Can H₄³⁺ as an uneven chain hold together at any size?

Nuclei 1–4, each of charge 1, are fixed on the z axis at 0, a, 2a and 4a. An electron in ℝ³, at distances r₁, …, r₄ from them, has H = −½Δ − 1/r₁ − 1/r₂ − 1/r₃ − 1/r₄ in atomic units. Does its ground energy E(a), plus the nuclear repulsion, ever fall below hydrogen's −0.5? If the charges are multiplied by t, below which t* does some size fall under the scaled atom's −0.5t²?

Bounds are rounded outwards (lower ones down, upper ones up), with coefficients of −1/a² rounded up and sizes after "up to" rounded down. The gap comes from the printed bounds.

The point group is C∞v, and no two sites are equivalent. The repulsion is u/a with u = 2/1 + 2/2 + 1/3 + 1/4, which with exact distances is between 3.58 and 3.59. So H₄³⁺ can be bound only where B = a(−0.5 − E) exceeds u.

Large a. For any vector field F, ‖∇ψ + Fψ‖² ≥ 0 shows that E is above the least value of W = potential + ½div F − ½F². Take F radial, of size Z(1 − r²/(0.5a)²), within 0.5a of each nucleus Z, and zero elsewhere. There the other charges Z′, at distances xa, attract by at most Φ/a + Gr/a², with Φ = Σ Z′/x and G = Σ Z′/(x(x − 0.5)). So W ≥ −Z²/2 − Φ/a − Gr/a² + (Z²r²/2 − 2Zr)/(0.5a)². Minimizing over r leaves −Z²/2 − Φ/a − (2 + 0.25G/Z)²/(0.5a²). Outside, W is harmonic, and it jumps up on leaving a sphere, so it is no lower. With exact distances and Φ and G rounded up, E is above the least of these:
site 1: Φ = 1/1 + 1/2 + 1/4 ≈ 1.75 and G = 1/(1×0.5) + 1/(2×1.5) + 1/(4×3.5) ≈ 2.41, giving −0.5 − 1.75/a − 13.6/a²;
site 2: Φ = 2/1 + 1/3 ≈ 2.34 and G = 2/(1×0.5) + 1/(3×2.5) ≈ 4.14, giving −0.5 − 2.34/a − 18.5/a²;
site 3: Φ = 1/1 + 2/2 ≈ 2 and G = 1/(1×0.5) + 2/(2×1.5) ≈ 2.67, giving −0.5 − 2/a − 14.3/a²;
site 4: Φ = 1/2 + 1/3 + 1/4 ≈ 1.09 and G = 1/(2×1.5) + 1/(3×2.5) + 1/(4×3.5) ≈ 0.54, giving −0.5 − 1.09/a − 9.12/a².

Small a. E rises with a (Lieb–Simon) from the united atom's −8, so B ≤ u up to a = 3.58/7.5 ≥ 0.47. Birman–Schwinger floors carry that on. They keep 16 shells of Sturmians a site, and overstate the attraction by giving all later shells the next one's strength, 1/17:
E(0.47) ≥ −3.89 covers a ≤ 3.58/3.39, so up to 1.
E(1) ≥ −2.6 covers a ≤ 3.58/2.1, so up to 1.7.
E(1.7) ≥ −1.89 covers a ≤ 3.58/1.39, so up to 2.5.
E(2.5) ≥ −1.48 covers a ≤ 3.58/0.98, so up to 3.6.
E(3.6) ≥ −1.18 covers a ≤ 3.58/0.68, so up to 5.2.
E(5.2) ≥ −0.966 covers a ≤ 3.58/0.466, so up to 7.6.
E(7.6) ≥ −0.833 covers a ≤ 3.58/0.333, so up to 10.
E(10) ≥ −0.774 covers a ≤ 3.58/0.274, so up to 13.
E(13) ≥ −0.734 covers a ≤ 3.58/0.234, so up to 15.
From 15 on, the large-a formula gives B ≤ 3.574 ≤ 3.58. So no size of this H₄³⁺ is bound. With 1, 2, 3, 4, 6, 8 and 12 shells the steps only get to 1.1, 2, 3.1, 4.2, 6.3, 8.6 and 12. It takes 9 steps with 16 shells (2.6 s) and 9 steps with 20 shells (7.1 s).

Charges times t, at size a/t, have t² times the energy and t³ times the repulsion, so t* = sup B/u. (Below it the cluster beats one atom and bare nuclei, though it may still break up in other ways.) The floors below use 20 shells, or where starred Neumann bracketing with a sphere around each nucleus. Between rows E rises, and a²E lies above its chord, being a minimum of functions linear in a. That gives a ceiling on B throughout the stretch from the row before. The last column, from Gaussians, is uncertified.
a | E ≥ | B ≤ | B ≤, throughout | B ≈
0.5 | −3.773 | 1.64 | 1.89 | 1.64
1 | −2.597 | 2.10 | 2.10 | 2.10
1.5 | −2.037 | 2.31 | 2.31 | 2.30
2 | −1.700 | 2.40 | 2.40 | 2.40
2.5 | −1.476 | 2.44 | 2.45 | 2.43
3 | −1.315 | 2.45 | 2.46 | 2.44
4 | −1.105 | 2.42 | 2.47 | 2.41
5 | −0.9793 | 2.40 | 2.44 | 2.37
6 | −0.8997 | 2.40 | 2.43 | 2.35
8 | −0.8073 | 2.46 | 2.51 | 2.33
10 | −0.7563 | 2.57 | 2.59 | 2.33
12 | −0.7250 | 2.70 | 2.71 | 2.33
15 | −0.6958 | 2.94 | 2.95 | 2.33
20 | −0.6586* | 3.18 | 3.27 | 2.33
Beyond 20, the large-a formula gives B ≤ 3.27. At a = 2.5 a Sturmian trial function has E ≤ −1.471, so B reaches 2.42. The ceiling 3.27 comes from 15 ≤ a ≤ 20, where B is really about 2.33, so most of the slack there is in the floors. So 2.42/3.59 ≤ t* ≤ 3.27/3.58, or t* is in [0.674, 0.914], a gap of 36% of the lower end.